Two-electron density-matrix bounds for doublet CoS, (13e, 9o)

The bond length is set to 1.96 Å. H is the Coulomb Hamiltonian of 13 electrons in the 9 natural orbitals of a ²A₁ CASSCF/cc-pVDZ solution, with 15 inner orbitals (9 a₁, 3 b₁, 3 b₂) kept full. This finite model is defined by its integrals in double precision, and its lower bounds say nothing about the continuum.

Orbitals (C2v labels; main atomic weights):
1 (a₁): σ; S 3p 82%, Co 4s 16%
2 (a₁): σ on Co; Co 3d 75%, Co 4s 22%
3 (b₁), 4 (b₂): π; S 3p 52%, Co 3d 47%
5 (a₁), 6 (a₂): Co 3dδ
7 (b₁), 8 (b₂): π*; Co 3d 53%, S 3p 46%
9 (a₁): σ*; Co 4s 56%, Co 3d 21%

The determinant Φ with occupations |222212200⟩ and unpaired spins up lies at −1778.7028 hartree. E is H's lowest doublet eigenvalue, in millihartree (mEh) from there, and −E will be called the correlation energy. How closely does each positivity condition bound E, and what does it forbid?

Energy bounds are rounded outwards (lower ones down, upper ones up). The gaps and percentages that follow come from the printed numbers, and are rounded down where marked ≥.

⟨H⟩ is linear in the one- and two-electron density matrices (the moments), so its minimum under conditions that every state obeys is a lower bound, here certified in interval arithmetic. The minimizing moments are called the optimum. With annihilators a, occupations n = a†a and their total N, ⟨B†B⟩ ≥ 0 for any linear combination B of monomials aa (D), a†a† (Q) or a†a (G). For aaa (T1) or a†aa (T2), the three-electron terms cancel in ⟨B†B + BB†⟩ ≥ 0. T2′ is ⟨B†B + CC†⟩ ≥ 0, where C is of type a†aa and B adds single annihilators to it. The moments are averaged over the doublet (Ψ's below, too), and obey the sum rules ⟨S²⟩ = 3/4 and ⟨X(N − 13)⟩ = 0 for X = 1 or a†a. So the 13 electrons form 24 singlet and 54 triplet pairs, and the 5 holes 4 and 6. The 498 distinct moments fill blocks of these sizes.
operators | A₁ | A₂ | B₁ | B₂
D, Q, spin 0 | 17 | 8 | 10 | 10
D, Q, spin 1 | 8 | 8 | 10 | 10
G, spin 0 | 25 | 16 | 20 | 20
G, spin 1 | 25 | 16 | 20 | 20
T1, spin 1/2 | 64 | 56 | 60 | 60
T1, spin 3/2 | 16 | 24 | 22 | 22
T2, spin 1/2 | 196 | 169 | 182 | 182
T2, spin 3/2 | 80 | 80 | 82 | 82

Full CI (484 ²A₁ functions) gives a state Ψ with the leading weights |222221110⟩ 0.321, |222212200⟩ 0.161, |222212020⟩ 0.161, |221121220⟩ 0.061, |222012220⟩ 0.030, |220212220⟩ 0.030 and occupations 1.985, 1.825, 1.773, 1.773, 1.499, 1.499, 1.228, 1.228, 0.192. With such a weight, Φ may lie well above the Hartree–Fock determinant, which would make relative gaps look smaller. Another doublet has practically the same energy, so an optimum may resemble a mixture of states more than Ψ. Ψ proves E ≤ −218.68 and is numerically exact, so a lower bound's gap to that is its own slack. Among cheaper upper bounds, CISD (74 functions) gives −175, CISDT (248 functions) gives −193 and CISDTQ (430 functions) gives −213.3, with excitations counted by orbital occupations.

In the ladder, Pauli caps each spin orbital at one electron. An eigenvalue is the least value of a condition's mean square over B with coefficients of norm 1, and the last column has those below −10⁻⁵ of the next two conditions, at each optimum.
conditions | E ≥ | gap | gap over −E | seconds | eigenvalues
D | −14268 | 14049.32 | 6425% | 0.1 | Q −5.4, G −35
D+Pauli | −12718 | 12499.32 | 5716% | 0.1 | Q −1.0, G −9.7
DQ | −1153 | 934.32 | 427% | 0.2 | G −1.2, T1 −0.49
DG | −377.7 | 159.02 | 73% | 0.3 | Q −0.46, T1 −0.40
DQG | −269.0 | 50.32 | 23% | 0.3 | T1 −0.018, T2 −0.071
DQG+T1 | −267.1 | 48.42 | 22% | 0.8 | T2 −0.072, T2′ −0.11
DQG+T2 | −244.4 | 25.72 | 12% | 4.6 | T1 −0.00025, T2′ −0.029
DQG+T1+T2 | −244.4 | 25.72 | 12% | 5.6 | T2′ −0.029
DQG+T1+T2′ | −233.74 | 15.06 | 6.9% | 5.2 | –

D alone lets orbital 2 [σ on Co] hold 4.29 electrons, and Pauli closes 11% of the D gap.

The D+Pauli optimum violates Q, for example on orbital 5 [Co 3dδ]. For B = a†₅↑a†₅↓, B†B = (1−n₅↑)(1−n₅↓) = 1 − n₅↑ − n₅↓ + n₅↑n₅↓ has the mean 0.001 in Ψ, but −0.763 in that optimum. In all, Q closes 93% of the D+Pauli gap. Imposing this inequality alone gains next to nothing.

The DQ optimum violates G, for example on orbitals 8 [π*] and 9 [σ*]. Take B₁ = a†₈↑a₉↑ and B₂ = a†₈↓a₉↓.
rounded mean of | Ψ | DQ
B₁†B₁ = (1−n₈↑)n₉↑ = n₉↑ − n₈↑n₉↑ | 0.032 | −0.030
B₂†B₂ = (1−n₈↓)n₉↓ = n₉↓ − n₈↓n₉↓ | 0.032 | −0.030
B₁†B₂ = a†₉↑a₈↑a†₈↓a₉↓ = −a†₈↓a†₉↑a₉↓a₈↑ | 0.007 | −0.158
The last column's −0.030 for B₁ is already impossible, and the cross term makes it worse. For B = B₁ + B₂, ⟨B†B⟩ = −0.030 − 0.030 − 2×0.158 = −0.376, against 0.078 in Ψ. In all, G closes 95% of the DQ gap. Imposing this 2×2 block alone gains next to nothing. All of G on these 2 orbitals gains next to nothing.

The DG optimum violates Q, for example on orbital 6 [Co 3dδ]. For B = a†₆↑a†₆↓, B†B = (1−n₆↑)(1−n₆↓) = 1 − n₆↑ − n₆↓ + n₆↑n₆↓ has the mean 0.001 in Ψ, but −0.124 in that optimum. In all, Q closes 68% of the DG gap. Imposing this inequality alone gives E ≥ −372.8, or 4.5% of the gain from Q.

The DQG optimum violates T1, for example on orbitals 2 [σ on Co] and 9 [σ*]. For B = a₉↑a₂↓a₂↑ (braces are anticommutators), {B†, B} = n₂↑n₂↓n₉↑ + (1−n₂↑)(1−n₂↓)(1−n₉↑) = 1 − n₂↑ − n₂↓ − n₉↑ + n₂↑n₂↓ + n₂↑n₉↑ + n₂↓n₉↑ has the mean 0.007 in Ψ, but −0.003 in that optimum. In all, T1 closes 3.8% of the DQG gap. Imposing this inequality alone gains next to nothing. All of T1 on these 2 orbitals gains next to nothing.

The DQG optimum violates T2, for example on orbitals 2 [σ on Co], 5 [Co 3dδ], 8 [π*] and 9 [σ*]. Take B₁ = a†₈↓a₉↑a₅↑ and B₂ = a†₈↓a₉↑a₂↑.
rounded mean of | Ψ | DQG
{B₁†, B₁} = n₅↑(1−n₈↓)n₉↑ + (1−n₅↑)n₈↓(1−n₉↑) = n₈↓ − n₅↑n₈↓ + n₅↑n₉↑ − n₈↓n₉↑ | 0.149 | 0.139
{B₂†, B₂} = n₂↑(1−n₈↓)n₉↑ + (1−n₂↑)n₈↓(1−n₉↑) | 0.013 | −0.004
{B₁†, B₂} = [(1−n₈↓)n₉↑ − n₈↓(1−n₉↑)]a†₅↑a₂↑ = −(n₈↓ − n₉↑)a†₅↑a₂↑ | 0.000 | −0.040
The last column's −0.004 for B₂ is already impossible, and the cross term makes it worse. For B = B₁ + 3B₂, ⟨B†B + BB†⟩ = 0.139 − 9×0.004 − 6×0.040 = −0.137, against 0.266 in Ψ. In all, T2 closes 49% of the DQG gap. Imposing this 2×2 block alone gains next to nothing. All of T2 on these 4 orbitals gives E ≥ −268.8, or 0.8% of the gain from T2.

T2 closes 47% of the DQG+T1 gap. Its eigenvalue −0.072 at that optimum belongs to B = 0.34 a†₂↑a₆↑a₅↑ + 0.18 a†₇↑a₈↑a₅↑ − 0.18 n₇↑a₆↑ + 0.18 a†₈↑a₇↑a₅↑ + 0.18 n₈↑a₆↑ + …

T2′ closes 41% of the DQG+T1+T2 gap. Its eigenvalue −0.029 at that optimum belongs to B = 0.60 a₉↑ − 0.41 a₂↑ + 0.16 a†₅↓a₅↑a₂↓ + 0.16 a†₆↓a₆↑a₂↓ + 0.14 a†₅↓a₉↓a₅↑ + …

The optima's moments, here and above, are uncertified. In this selection, n with no arrow counts both spins, and S is an orbital's spin.
rounded mean of | Ψ | DQG+T1+T2′ | DQG+T1 | DQG | DQ
n₁ | 1.985 | 1.964 | 1.944 | 1.944 | 1.886
n₂ | 1.825 | 1.781 | 1.754 | 1.739 | 1.393
n₃, n₄ | 1.773 | 1.782 | 1.806 | 1.809 | 1.458
n₅, n₆ | 1.499 | 1.530 | 1.511 | 1.511 | 1.437
n₇, n₈ | 1.228 | 1.202 | 1.201 | 1.210 | 1.368
n₉ | 0.192 | 0.226 | 0.266 | 0.255 | 1.195
a†₉↑a†₉↓a₂↓a₂↑ | −0.214 | −0.182 | −0.205 | −0.215 | −0.106
a†₈↑a†₈↓a₇↓a₇↑ | −0.173 | −0.086 | −0.113 | −0.108 | −0.032
a†₇↑a†₇↓a₃↓a₃↑ | −0.078 | −0.083 | −0.066 | −0.063 | −0.027
S₇·S₈ | −0.259 | −0.144 | −0.104 | −0.093 | −0.048
S₃·S₄ | −0.055 | −0.029 | −0.054 | −0.053 | −0.034

So −233.74 ≤ E ≤ −218.68. CISD provably holds at least 175/269.0 ≥ 65.0% of the correlation energy by DQG, and 175/233.74 ≥ 74.8% by DQG+T1+T2′.